Building the Kantorovich potential of five dipoles on 12 sites of a triangular lattice

A finite lattice model has five dipoles, at most one per site. Along two unit vectors at 60°, the sites are A (2,0), B (3,0), C (0,1), D (1,1), E (2,1), F (3,1), G (0,2), H (1,2), J (2,2), K (3,2), L (0,3), M (1,3):

     A B
  C D E F
   G H J K
    L M

The dipolar pair energy 400/r³ is rounded to w = 400, 77, 50, 22, 15, 9 at squared distances r² = 1, 3, 4, 7, 9, 13. The mean occupations are ρ = A 0.4, B 0.2, C 0.2, D 0.6, E 0.8, F 0.4, G 0.4, H 0.8, J 0.6, K 0.2, L 0.2, M 0.2. A plan is a mixture of configurations (lists of occupied sites) with these means, and V is the least mean repulsion of any plan. No quantum state with these occupations has less.

The pair energies are
    B  C   D   E   F   G   H   J   K   L   M
A 400 77 400 400  77  50  77  50  22  22  22
B     22  77 400 400  22  50  77  50  15  22
C        400  50  15 400  77  22   9  50  22
D            400  50 400 400  77  22  77  50
E                400  77 400 400  77  50  77
F                     22  77 400 400  22  50
G                        400  50  15 400  77
H                            400  50 400 400
J                                400  77 400
K                                     22  77
L                                        400

Given any potential u on the sites, call a configuration's repulsion minus its sum of u its net energy. If c is the lowest of the 792 net energies, averaging gives V ≥ c + Σ u_i ρ_i. Start from the Hartree potential Σ_{j≠i} w_ij ρ_j, rounded: u = A 811, B 803, C 572, D 1151, E 1282, F 869, G 863, H 1217, J 1081, K 561, L 727, M 815. The lowest is BDGJM, with c = 1252 − 803 − 1151 − 863 − 1081 − 815 = −3461, so V ≥ −3461 + 5051.2 = 1590.2.

If every lowest configuration has at most k dipoles in a set S, but ρ(S) > k, raising u on S by δ gains δ(ρ(S) − k), until a fuller configuration ties. Each step scans many sets for an S with a large gain. It lists the configurations that are lowest, then one that ties with them soonest and its present net energy.
1. S = ACDEGHJ has ρ = 3.8 but gets 3 from BDGJM. ACFHJ has 4 there, at 1272 − 811 − 572 − 869 − 1217 − 1081 = −3278, so δ = 183. Now u = (994, 803, 755, 1334, 1465, 869, 1046, 1400, 1264, 561, 727, 815), c = −4010, V ≥ 1736.6.
2. S = DEH has ρ = 2.2 but gets 1 from ACFHJ, BDGJM. BCDHJ has 2 there, at 1602 − 803 − 755 − 1334 − 1400 − 1264 = −3954, so δ = 56. Now u = (994, 803, 755, 1390, 1521, 869, 1046, 1456, 1264, 561, 727, 815), c = −4066, V ≥ 1803.8.
3. S = DEH has ρ = 2.2 but gets at most 2 from ACFHJ, BCDHJ, BDGJM. BDEHK has 3 there, at 1926 − 803 − 1390 − 1521 − 1456 − 561 = −3805, so δ = 261. Now u = (994, 803, 755, 1651, 1782, 869, 1046, 1717, 1264, 561, 727, 815), c = −4588, V ≥ 1856.
4. S = FGHJKL has ρ = 2.6 but gets 2 from BCDHJ, BDEHK. DEHKL has 3 there, at 1898 − 1651 − 1782 − 1717 − 561 − 727 = −4540, so δ = 48. Now u = (994, 803, 755, 1651, 1782, 917, 1094, 1765, 1312, 609, 775, 815), c = −4684, V ≥ 1884.8.
5. S = EFHJ has ρ = 2.6 but gets 2 from BCDHJ, BDEHK, DEHKL. ACEHJ has 3 there, at 1953 − 994 − 755 − 1782 − 1765 − 1312 = −4655, so δ = 29. Now u = (994, 803, 755, 1651, 1811, 946, 1094, 1794, 1341, 609, 775, 815), c = −4742, V ≥ 1902.2.
6. S = F has ρ = 0.4 but gets none from ACEHJ, BCDHJ, BDEHK, DEHKL. ADFHJ has 1 there, at 2008 − 994 − 1651 − 946 − 1794 − 1341 = −4718, so δ = 24. Now u = (994, 803, 755, 1651, 1811, 970, 1094, 1794, 1341, 609, 775, 815), c = −4742, V ≥ 1911.8.
7. S = BEFGHJL has ρ = 3.4 but gets 3 from ACEHJ, ADFHJ, BCDHJ, BDEHK, DEHKL. BDEJL has 4 there, at 1650 − 803 − 1651 − 1811 − 1341 − 775 = −4731, so δ = 11. Now u = (994, 814, 755, 1651, 1822, 981, 1105, 1805, 1352, 609, 786, 815), c = −4775, V ≥ 1916.2.
8. S = M has ρ = 0.2 but gets none from ACEHJ, ADFHJ, BCDHJ, BDEHK, BDEJL, DEHKL. DEFGM has 1 there, at 1603 − 1651 − 1822 − 981 − 1105 − 815 = −4771, so δ = 4. Now u = (994, 814, 755, 1651, 1822, 981, 1105, 1805, 1352, 609, 786, 819), c = −4775, V ≥ 1917.
9. S = GH has ρ = 1.2 but gets at most 1 from ACEHJ, ADFHJ, BCDHJ, BDEHK, BDEJL, DEFGM, DEHKL. AEGHJ has 2 there, at 2304 − 994 − 1822 − 1105 − 1805 − 1352 = −4774, so δ = 1. Now u = (994, 814, 755, 1651, 1822, 981, 1106, 1806, 1352, 609, 786, 819), c = −4776, V ≥ 1917.2.
10. S = BEFHJLM has ρ = 3.2 but gets 3 from ACEHJ, ADFHJ, AEGHJ, BCDHJ, BDEHK, BDGHJ, DEFGM, DEHKL. BDEJL has 4 there, at 1650 − 814 − 1651 − 1822 − 1352 − 786 = −4775, so δ = 1. Now u = (994, 815, 755, 1651, 1823, 982, 1106, 1807, 1353, 609, 787, 820), c = −4779, V ≥ 1917.4.

No set is short now, yet the lowest configurations still can't be mixed into ρ. Maximizing over all potentials at once, a linear program, gives u = (878, 823, 755, 1511, 1807, 1106, 1106, 1807, 1491, 755, 803, 858), c = −4785 and V ≥ 1942.2. Its lowest configurations do yield a plan, which attains that bound:
probability | configuration | repulsion | sum of u
0.2 | ADFHJ | 400 + 77 + 77 + 50 + 50 + 400 + 77 + 77 + 400 + 400 = 2008 | 6793
0.2 | AEGHJ | 400 + 50 + 77 + 50 + 77 + 400 + 400 + 400 + 50 + 400 = 2304 | 7089
0.2 | BCEHJ | 22 + 400 + 50 + 77 + 50 + 77 + 22 + 400 + 400 + 400 = 1898 | 6683
0.2 | DEFGM | 400 + 50 + 400 + 50 + 400 + 77 + 77 + 22 + 50 + 77 = 1603 | 6388
0.2 | DEHKL | 400 + 400 + 22 + 77 + 400 + 77 + 50 + 50 + 400 + 22 = 1898 | 6683
Hence V = 0.2·2008 + 0.2·2304 + 0.2·1898 + 0.2·1603 + 0.2·1898 = 1942.2, which is 583.56 below the mean field, Σ_{i<j} w_ij ρ_i ρ_j = 2525.76. Relative to that 583.56, the gap was 60% initially, 24% after step 2, 6.9% after step 5, 4.3% after step 8 and 4.2% after step 10.

A state with this density exceeds V by its mean net energy above c. The next configurations are BDHJK (1 above), BDEHK (8 above), ACFHJ (20 above), CEFHM (20 above), DEFJL (20 above) and DEGJM (20 above), which ties with two others. So any state with this density, quantum or classical, whose repulsion is at most 1942.3 has at least 90% of its probability on the 14 lowest ones.